Closed-walk bounds for the Kitaev model on a modulated honeycomb lattice, K = (1, 3, 2)

Spins 1/2, with their three Pauli matrices Γ, sit on an infinite honeycomb lattice with a periodic pattern of couplings. Its 2D cell has four sites (A1, A2, B1, B2), and B1(1,0) is B1 shifted by (1,0) cells. Each cell's six bonds form three symmetry classes:
class 1, K₁ = 1: A1–A2 (making dimers)
class 2, K₂ = 3: A1–B1, A1–B1(1,0), A2–B2, A2–B2(1,0) (making chains)
class 3, K₃ = 2: B1–B2(0,−1) (making dimers)
A site uses a different Γ for each of its bonds in H = Σ K ΓᵢΓⱼ. Bound the ground-state energy per site, e, without assuming a flux sector.

Bounds are rounded outwards (lower ones down, upper ones up), and any percentage after “over” down. Gaps come from the printed bounds.

Kitaev's mapping turns H into free Majorana fermions with conserved bond signs uᵢⱼ = −uⱼᵢ = ±1. For the best signs, e = −⟨|ε|⟩/2, averaged over the eigenvalues ε of Mᵢⱼ = iKuᵢⱼ. Row sums show |ε| ≤ 8. The moments μₙ = ⟨εⁿ⟩ count closed walks, and odd loops cancel against their reverses. Let w₁, w₂, w₃, w₄, w₅ be the mean product of iu around these loops, from −1 (π flux) to 1:
w₁: A1–B1–B2(0,−1)–A2(0,−1)–B2(1,−1)–B1(1,0), one hexagon a cell
w₂: A1–A2–B2(1,0)–A2(1,0)–A1(1,0)–B1(1,0), one hexagon a cell
w₃: A1–B1–B2(0,−1)–A2(0,−1)–B2(1,−1)–A2(1,−1)–B2(2,−1)–B1(2,0)–A1(1,0)–B1(1,0), one decagon a cell
w₄: A1–A2–B2(1,0)–A2(1,0)–A1(1,0)–B1(1,0)–B2(1,−1)–A2(0,−1)–B2(0,−1)–B1, four decagons a cell
w₅: A1–A2–B2(1,0)–A2(1,0)–B2(2,0)–A2(2,0)–A1(2,0)–B1(2,0)–A1(1,0)–B1(1,0), one decagon a cell
With ΣK² = 19 at A1 and 22 at B1,
  μ₂ = 41/2
  μ₄ = 1349/2
  μ₆ = 50933/2 + 972w₁ + 243w₂
  μ₈ = 2059205/2 + 106272w₁ + 26568w₂
  μ₁₀ = 86780681/2 + 7952580w₁ + 2031885w₂ + 131220w₃ + 58320w₄ + 32805w₅

Cauchy–Schwarz gives e ≥ −√μ₂/2 ≥ −2.2639. An even polynomial that touches t = |ε| from above at 3 and 7 uses more:
  53361 + 9223t² − 137t⁴ + t⁶ − 42000t = (t − 3)²(t − 7)²(121 + 20t + t²) ≥ 0.
Averaging gives 42000⟨|ε|⟩ ≤ 350985/2 + 972w₁ + 243w₂, which is at most 353415/2, at w₁ = 1 and w₂ = 1. So e ≥ −23561/11200 > −2.1037.

For a trial sector, take u = 1 along each bond as listed, but −1 on A1–B1 and A2–B2, repeated in every cell. Then w₁ = 1, w₂ = 1, w₃ = 1, w₄ = 1 and w₅ = 1, and this sector has μ₄ = 1349/2 and μ₆ = 53363/2. Hölder's inequality gives e ≤ −√(μ₂³/μ₄)/2 ≤ −1.7869, and polynomials under |ε| of degree 8, 12, 16 and 60 give −1.9593, −2.0042, −2.0236 and −2.0483. An uncertified band sum is −2.0492.

Any even polynomial above |ε| on [0, 8] bounds e from below once every loop is given its worst flux. A linear program picks one of each degree, and Sturm's theorem checks it. The last two columns describe the uncertified optimum, and like the gap they use the loop relations.
degree | loop types | e ≥ | with loop relations | relative gap to −2.0483 | touches at t | w₁, w₂, w₃, w₄
2 | 0 | −2.2639 | −2.2639 | 11% | 4.5 | –
4 | 0 | −2.1612 | −2.1612 | 5.5% | 3.8, 8.0 | –
6 | 2 | −2.0995 | −2.0995 | 2.5% | 2.9, 6.5 | 1, 1
8 | 2 | −2.0845 | −2.0845 | 1.8% | 2.6, 6.0, 8.0 | 1, 1
10 | 5 | −2.0682 | −2.0682 | 0.97% | 2.1, 4.9, 7.0 | 1, 1, 1, 1
12 | 7 | −2.0645 | −2.0639 | 0.76% | 1.9, 4.6, 6.8, 8.0 | 1, 1, 1, 1
14 | 21 | −2.0600 | −2.0588 | 0.51% | 1.7, 4.1, 6.0, 7.2 | 1, 1, 1, 1
16 | 35 | −2.0595 | −2.0570 | 0.42% | 1.6, 3.9, 5.7, 7.1, 8.0 | 1, 1, 1, 1
18 | 96 | −2.0590 | −2.0545 | 0.30% | 1.4, 3.4, 5.0, 6.5, 7.3 | 1, 1, 1, 1
The 6440 loop relations at degree 18 are among the linear inequalities that follow when two loops' signs fix that of a third.

The best lower bound is the table's entry for degree 18 with loop relations, from a separate polynomial that isn't printed. So −2.0545 ≤ e ≤ −2.0483. At degree 18 with the loop relations, w₁ ≤ 0.65 would force e ≥ −2.0481, so over 82% of those hexagons have zero flux; and w₂ ≤ 0.16 would force e ≥ −2.0482, so over 58% of those hexagons have zero flux; and w₃ ≤ 0.52 would force e ≥ −2.0481, so over 76% of those decagons have zero flux. Only w₁, w₂ and w₃ were tested in this way.